Temple and Schur bounds for Fe₂Ni as a sulfide-bridged linear trimer

Site 1 is Ni²⁺ (s = 1); site 2 is Fe³⁺ (s = 5/2); site 3 is Fe²⁺ (s = 2). H = Σ J Sᵢ·Sⱼ over 3 bonds (model values, cm⁻¹):
J = 200 on 2–3
J = 180 on 1–3
J = 170 on 1–2
Bound E(S), the lowest energy of total spin S, and find the ground state's spin.

Bounds are rounded outwards (lower ones down, upper ones up), and the squared elements w and the terms of Schur's sum are rounded up. Errors and differences come from the printed numbers.

With S(…) summing spins, H is H₀ = 200 S₂·S₃ + 170 S₁·S(2,3) plus V = 10 S₁·S₃. If S(2,3) has spin a, H₀ has Kambe's levels ε = 15 a(a+1) + 85 S(S+1) − 1645. Also 10 S₁·S₃ ≥ −10×1×(2 + 1) = −30.

By Weyl, a sector's nth level is at least its nth ε − 30; ρ is this bound for n = 2. Its first Kambe state has ⟨H⟩ = η ≥ E, where each bond of V adds J × projection factors × the dot product of the groups it joins. V's squared elements w to other states follow from 6j symbols, and only nonzero ones are listed. Temple gives E ≥ η − Σw/(ρ − η) if η < ρ. The Schur complement gives E ≥ L if L < ρ and Σ w/(ε − 30 − L) ≤ η − L.

S = 3/2, 3 multiplets: a = 1/2 at ε = −1315, 3/2 at −1270, 5/2 at −1195.
  η = −1315 + 10×(−4/3)×(1/2) = −3965/3, between −1321.667 and −1321.666, and ρ = −1300.
  To a = 3/2 at −1270: w = 10²×35/9 < 388.9
  Temple: E ≥ −1321.667 − 388.9/21.666 ≥ −1339.62.
  Schur: L = −1333.34 works, as 388.9/33.34 ≤ 11.665 ≤ 11.673.

S = 1/2, 2 multiplets: a = 1/2 at ε = −1570, 3/2 at −1525.
  η = −1570 + 10×(−4/3)×(−1) = −4670/3, between −1556.667 and −1556.666, and ρ = −1555.
  To a = 3/2 at −1525: w = 10²×14/9 < 155.6
  Temple: E ≥ −1556.667 − 155.6/1.666 ≥ −1650.07, worse than Weyl's −1600.
  Schur: L = −1568.34 works, as 155.6/13.34 ≤ 11.665 ≤ 11.673.

Diagonalization certifies −1328.667 ≤ E(3/2) ≤ −1328.666. Errors from that upper end, relative to η − E ≈ −1321.666 + 1328.666 = 7, with Schur and Ritz keeping the lowest Kambe states exactly:
  Weyl: ≥ −1345 (233%)
  Temple: ≥ −1339.62 (156%)
  1 state: ≥ −1333.34 (67%), ≤ −1321.666 (100%)
  2 states: ≥ −1328.701 (0.50%), ≤ −1328.47 (2.8%)
Second-order perturbation theory, −1321.666 − 388.9/45 ≈ −1330.31, is too low by 23% of η − E.

For other spins Weyl gives E(5/2) ≥ −875 from a = 3/2, E(7/2) ≥ −205 from a = 5/2, E(9/2) ≥ 665 from a = 7/2, and no less for the rest. So S = 1/2 is lowest, by between −1328.667 + 1556.666 = 227.999 and −1328.666 + 1568.34 = 239.674 cm⁻¹.